Smearing bounds for a quantum plasma of two species

Point charges Z fill space on a rigid background of charge density −3/(4πr_s³), with Coulomb forces, in Hartree units. We bound the ground-state energy per particle, ε, at r_s = 0.03, 0.15, 1.5 and 6.

Species | Fixed share | Z | Mass | Statistics
A | 0.3 | 4 | 1 | Bose
B | 0.7 | 5 | 8 | Fermi, one flavour

Bounds are rounded outwards (lower ones down, upper ones up) unless marked ≈, and each species' trial energy is rounded up. Gaps come from the printed numbers.

Following Lieb and Narnhofer, smear each charge over a radius R, with a share Q(y) of it within yR. By Newton's theorem that lowers the repulsion, and with the self-energies Z²α/R added the electrostatic energy is positive. Here α = (1 + ∫₀¹Q²/y² dy)/2. The background costs ZβR²/(2r_s³) more, with β = ∫₀¹y² dQ. The best R = r_s∛(Zα/β) bounds the potential energy by −cZ^(5/3)/r_s, where c = (3/2)∛(α²β).

(a) The density ∝ (1 + 2y)(1 − y)²/y² has Q = 2y − 2y³ + y⁴, so Q²/y² = 4 − 8y² + 4y³ + 4y⁴ − 4y⁵ + y⁶. Then 2α = 1 + 4 − 8/3 + 1 + 4/5 − 2/3 + 1/7 = 379/105, and β = 2/3 − 6/5 + 2/3 = 2/15. So ∛(α/β) = 2.383 and c ≤ 1.1360.

(b) The density ∝ y³(1 + 3y³)(1 − y²) has Q = (44/27)y⁶ − (11/9)y⁸ + (88/27)y⁹ − (8/3)y¹¹, so Q²/y² = (1936/729)y¹⁰ − (968/243)y¹² + (7744/729)y¹³ + (121/81)y¹⁴ − (4048/243)y¹⁵ + (7744/729)y¹⁶ + (176/27)y¹⁷ − (1408/81)y¹⁸ + (64/9)y²⁰. Then 2α = 1 + 176/729 − 968/3159 + 3872/5103 + 121/1215 − 253/243 + 7744/12393 + 88/243 − 1408/1539 + 64/189 = 73249/62985, and β = 11/9 − 44/45 + 8/3 − 88/39 = 383/585. So ∛(α/β) = 0.9612 and c ≤ 0.9074.

(c) The density ∝ (1 + 5y²)(1 − y²)²/y has Q = (4/3)y² + 2y⁴ − 4y⁶ + (5/3)y⁸, so Q²/y² = (16/9)y² + (16/3)y⁴ − (20/3)y⁶ − (104/9)y⁸ + (68/3)y¹⁰ − (40/3)y¹² + (25/9)y¹⁴. Then 2α = 1 + 16/27 + 16/15 − 20/21 − 104/81 + 68/33 − 40/39 + 5/27 = 666112/405405, and β = 2/3 + 4/3 − 3 + 4/3 = 1/3. So ∛(α/β) = 1.351 and c ≤ 0.9123.

The uniform ball has α = β = 3/5 and c = 9/10, the best of these. Here ⟨Z^(5/3)⟩ = 0.3 × 10.079 + 0.7 × 14.620 = 13.258, which one radius for all would raise to ∛(⟨Z²⟩²⟨Z⟩) = ∛(22.3² × 4.7) = 13.271. Ideal Fermi seas bound the kinetic energy by (0.7 × 0.061604)/r_s² ≈ 0.043123/r_s². From above, fermions take the best of a Fermi sea and a polarized determinant of Gaussians on a bcc lattice while bosons take a Bogoliubov state or a bcc crystal of Gaussians. The species are either mixed but independent, or apart in neutral domains, and the table has each one's energy per particle.

r_s | 0.03 | 0.15 | 1.5 | 6
ε ≥, uniform balls of one radius | −350.3 | −77.71 | −7.944 | −1.990
ε ≥, (a) | −454.2 | −98.50 | −10.022 | −2.509
ε ≥, (b) | −353.1 | −78.29 | −8.002 | −2.004
ε ≥, (c) | −355.3 | −78.72 | −8.045 | −2.015
ε ≥, uniform balls with R ∝ ∛Z | −349.9 | −77.64 | −7.936 | −1.988
A mixed | −63.8 (Bogoliubov) | −14.37 (Bogoliubov) | −2.993 (crystal) | −0.851 (crystal)
B mixed | −200.3 (crystal) | −61.49 (crystal) | −7.357 (crystal) | −1.908 (crystal)
ε ≤, mixed | −159.3 | −47.35 | −6.047 | −1.590
A apart | −95.6 (Bogoliubov) | −22.13 (Bogoliubov) | −4.384 (crystal) | −1.300 (crystal)
B apart | −210.3 (crystal) | −66.84 (crystal) | −8.086 (crystal) | −2.102 (crystal)
ε ≤, apart | −175.8 | −53.42 | −6.975 | −1.861
best gap/(0.9⟨Z^(5/3)⟩/r_s) | 44% | 30% | 12% | 6.4%